The one-dimensional exponential model of H₅⁺

Four electrons on a continuous line repel by w(r) = exp(−r/2), in atomic units. Fixed nuclei of charges 1, 1, 1, 1 and 1 at x = −4, −2.5, −0.5, 1.5 and 4 attract each with v(x) = −exp(−|x + 4|/2) − exp(−|x + 2.5|/2) − exp(−|x + 0.5|/2) − exp(−|x − 1.5|/2) − exp(−|x − 4|/2). E is the lowest singlet, and E′ the lowest triplet. Nuclear repulsion is not included.

Bounds, including those on v and orbital energies, are rounded outwards (lower ones down, upper ones up). Gaps come from the printed numbers.

Cutting the line at ±13 with Neumann conditions can only lower E, and v ≥ −0.020 outside. With one, two, three or four electrons out there, their repulsion dropped and the rest bounded as below, the energy is at least −4.096 − 0.020 = −4.116, −3.120 − 2 × 0.020 = −3.160, −1.761 − 3 × 0.020 = −1.821 or −4 × 0.020 = −0.080. So a lower bound for |x| < 13 holds on the whole line, up to −4.116.

At the nuclei, v(−4) = −1 − exp(−0.75) − exp(−1.75) − exp(−2.75) − exp(−4) = −1.728, v(−2.5) = −exp(−0.75) − 1 − exp(−1) − exp(−2) − exp(−3.25) = −2.014, v(−0.5) = −exp(−1.75) − exp(−1) − 1 − exp(−1) − exp(−2.25) = −2.015, v(1.5) = −exp(−2.75) − exp(−2) − exp(−1) − 1 − exp(−1.25) = −1.854 and v(4) = −exp(−4) − exp(−3.25) − exp(−2.25) − exp(−1.25) − 1 = −1.449. Inside the cuts, orbitals 1 to 4 have energies of at least −1.761, −1.519, −1.247, −0.979. Dropping w gives E ≥ −2 × 1.761 − 2 × 1.519 = −6.560.

A preliminary trial state gives E ≤ −4.77. Bazley's inequality w ≥ P[P(w + c)⁻¹P]⁻¹P − c holds for any projection P and shift c > 0. If P keeps the orbital products with energy under the cutoff −4.77 + 6c, all others stay at or above −4.77, and a finite matrix gives the bound. Projected singly, the pairs in the orbitals (1,1,2,2), even or odd under exchange, would trade means for harmonic means:
pair | number | ⟨w⟩ | 1/⟨1/(w + 0.05)⟩ − 0.05
(1,1) even | 1 | 0.519 | 0.385
(1,2) odd | 3 | 0.391 − 0.144 ≈ 0.247 | 0.180
(1,2) even | 1 | 0.391 + 0.144 ≈ 0.535 | 0.397
(2,2) even | 1 | 0.390 | 0.199
First order is about −6.560 + 0.519 + 3 × 0.247 + 0.535 + 0.390 ≈ −4.375. The cutoff −4.47 keeps 84 singlets and gives −4.794. The best trial state's main configurations in the first eight orbitals have these uncertified weights.
orbitals | energy | in that matrix's lowest state | in the best trial state
(1,1,2,2) | −2 × 1.761 − 2 × 1.519 = −6.560 | 0.4136 | 0.4087
(1,1,2,4) | −2 × 1.761 − 1.519 − 0.979 = −6.020 | 0.2282 | 0.2291
(1,2,2,3) | −1.761 − 2 × 1.519 − 1.247 = −6.046 | 0.1317 | 0.1264
(1,1,2,3) | −2 × 1.761 − 1.519 − 1.247 = −6.288 | 0.1175 | 0.1192
(1,2,3,4) | −1.761 − 1.519 − 1.247 − 0.979 = −5.506 | 0.0170 | 0.0161
(1,2,3,3) | −1.761 − 1.519 − 2 × 1.247 = −5.774 | 0.0119 | 0.0133
(1,1,3,3) | −2 × 1.761 − 2 × 1.247 = −6.016 | 0.0123 | 0.0126
all others | – | 0.0678 | 0.0746

Rayleigh–Ritz with walls at ±13 gives upper bounds, and gaps are relative to w's effect, 1.79.
c | cutoff | Neumann states | lower | upper | gap | time
0.05 | −4.47 | 84 | −4.794 | −4.770 | 1.3% | 60 ms
0.15 | −3.87 | 205 | −4.7821 | −4.7734 | 0.49% | 90 ms
0.3 | −2.97 | 615 | −4.7787 | −4.7746 | 0.23% | 0.24 s
So −4.7787 ≤ E ≤ −4.7746. Removing electrons in turn (the least spin is lowest, by Lieb–Mattis) leaves H₅²⁺ in [−4.09485, −4.09406], costing 0.67975 to 0.68464, then H₅³⁺ in [−3.11911, −3.11909], costing 0.97495 to 0.97576, then H₅⁴⁺ in [−1.76014, −1.76013], costing 1.35895 to 1.35898.

The same method encloses the other state.
state | bound without w (inside the cuts) | main orbitals and weight | lower | upper | minus E
lowest triplet | −6.288 | (1,1,2,3), 49% | −4.6878 | −4.6839 | [0.0868, 0.0948]

Moving the five nuclei gives:
spacings | nuclear repulsion | that plus E | E′ − E
0.5, 1, 1, 1.5 | 4.1866 | [−2.4177, −2.4094] | [0.2744, 0.2907]
1, 1.5, 1.5, 2 | 2.8698 | [−2.7075, −2.7015] | [0.1598, 0.1714]
1.5, 2, 2, 2.5 | 2.03016 | [−2.7486, −2.7444] | [0.0868, 0.0948]
2, 2.5, 2.5, 3 | 1.4707 | [−2.7088, −2.7045] | [0.0435, 0.0521]
3, 3.5, 3.5, 4 | 0.8102 | [−2.5765, −2.5745] | [0.0098, 0.0139]
So along this path the total has a local minimum between (1, 1.5, 1.5, 2) and (2, 2.5, 2.5, 3).